The lowest band of an electron near a hard edge in a reversing magnetic field

H = −∂²/∂x² + (−i∂/∂y − A(x))² + V(x) acts in the continuum half-plane, with ψ = 0 at x = 0. The field B = A′ is −2 for 0 < x < 1, 0.5 for 1 < x < 2 and 1 for x > 2, and A(0) = 0. V is −0.5 for 1 < x < 2, and otherwise 0. Enclose E, the bottom of the spectrum.

Bounds are rounded outwards (lower ones down, upper ones up), and the least values of G and the parabolas' minima are rounded down. Gaps come from the printed numbers.

Here A = −2x, ½x − 2.5 and x − 3.5 in turn. For ψ = e^(iky)f(x), the potential for f is (A − k)² + V, with lowest level E(k). The commutator of the two velocities gives H ≥ −B + V ≥ −1. Keeping some kinetic energy, H ≥ −0.7975∂²/∂x² + 0.45B + V, a potential with steps −0.9, −0.275 and 0.45 whose spectrum starts above 0.330.

From above, take f = 4x − x² on 0 < x < 4, and 0 elsewhere.
x | ∫f² | ∫f′² | ∫Af² | ∫A²f²
0 to 1 | 53/15 | 28/3 | −77/15 | 844/105
1 to 2 | 203/15 | 4/3 | −1403/60 | 17081/420
2 to 4 | 256/15 | 32/3 | −224/15 | 1696/105
The best k is ⟨A⟩ ≈ −1.27295, with energy 0.6250 + 1.9002 − 1.6204 − 0.1982 (the last from V), so E ≤ 0.707.

At k = −1.4, for any continuous F, expanding ∫(f′ + Ff)² ≥ 0 bounds E(k) by the least of G = F′ − F² + (A + 1.4)² + V.
x | F | G | least
0 to 0.25 | −2 + 2.4x | 0.36 + 4x − 1.76x² | 0.360
0.25 to 0.5 | −1.77 + 1.48x | 0.3071 − 0.3608x + 1.8096x² | 0.330
0.5 to 0.75 | −1.65 + 1.24x | 0.4775 − 1.508x + 2.4624x² | 0.339
0.75 to 1 | −1.35 + 0.84x | 0.9775 − 3.332x + 3.2944x² | 0.331
1 to 1.25 | −1.27 + 0.76x | −0.1429 + 0.8304x − 0.3276x² | 0.359
1.25 to 1.5 | −1.27 + 0.76x | −0.1429 + 0.8304x − 0.3276x² | 0.365
1.5 to 1.75 | −1.33 + 0.8x | −0.2589 + 1.028x − 0.39x² | 0.345
1.75 to 2 | −1.54 + 0.92x | −0.7416 + 1.7336x − 0.5964x² | 0.340
2 to 2.25 | −0.74 + 0.52x | 4.3824 − 3.4304x + 0.7296x² | 0.357
2.25 to 2.5 | −0.74 + 0.52x | 4.3824 − 3.4304x + 0.7296x² | 0.350
2.5 to 2.75 | −0.74 + 0.52x | 4.3824 − 3.4304x + 0.7296x² | 0.366
2.75 to 3 | −0.41 + 0.4x | 4.6419 − 3.872x + 0.84x² | 0.346
above 3 | −2.21 + x | 0.5259 + 0.22x | 1.185
So E(−1.4) ≥ 0.330, against an uncertified estimate of 0.583.

Outside −4.5 ≤ k ≤ 2.5, |A − k| ≥ 2.5 for 0 ≤ x ≤ 2. Any zero of A − k then has 2.5 magnetic lengths of uniform field on each side. Cut out with Neumann ends, that oscillator starts above 0.98|B|, and the potential is higher everywhere else, so E(k) ≥ 0.98. In between, E(k) − k² is a minimum of functions linear in k, so it's concave and lies above its chords. Fine step potentials bound E(k) at each node:
k | E(k) ≥ | parabola below E back to the last node (rounded) | its minimum
−4.5 | 8.933 | – | –
−1.7 | 0.645 | k² + 3.2400k + 3.2630 | 0.645 at −1.7
−1.4 | 0.583 | k² + 2.8933k + 2.6737 | 0.580 at −1.45
−1.3 | 0.589 | k² + 2.7600k + 2.4870 | 0.582 at −1.38
−1 | 0.670 | k² + 2.5700k + 2.2400 | 0.588 at −1.29
−0.7 | 0.797 | k² + 2.1233k + 1.7933 | 0.670 at −1
0 | 0.976 | k² + 0.9557k + 0.9760 | 0.747 at −0.48
1.2 | 0.999 | k² − 1.1808k + 0.9760 | 0.627 at 0.59
1.8 | 0.999 | k² − 3.0000k + 3.1590 | 0.909 at 1.50
2.5 | 0.999 | k² − 4.3000k + 5.4990 | 0.876 at 2.15
The weakest stretch, −1.7 to −1.4, gives E ≥ 0.580.

Finite elements at k = −1.401 give E ≤ 0.583081. Adding nodes where the bound is weakest, with each E(k) bounded to five places:
nodes | weakest k | lower | gap/max abs(B) | seconds
2 | −0.43 | −7.7 | 4.1 | 0.5
4 | 1.25 | −0.6 | 0.59 | 0.9
7 | −0.65 | 0.549 | 0.017 | 1
11 | −1.38 | 0.58269 | 2.0e-4 | 2
13 | −1.40 | 0.583022 | 3.0e-5 | 2
With 13 nodes, the parabolas stay above the unrounded upper bound outside [−1.41, −1.38], so any minimizing k lies there.

At k = −1.401, ⟨x⟩ ≈ 1.85, ⟨(A − k)²⟩ ≈ 0.222 and E″ ≈ 1.3, and the regions hold 0.1085, 0.4926 and 0.3989 of the state (uncertified). The band dips at least 0.416 below the bulk Landau level 1.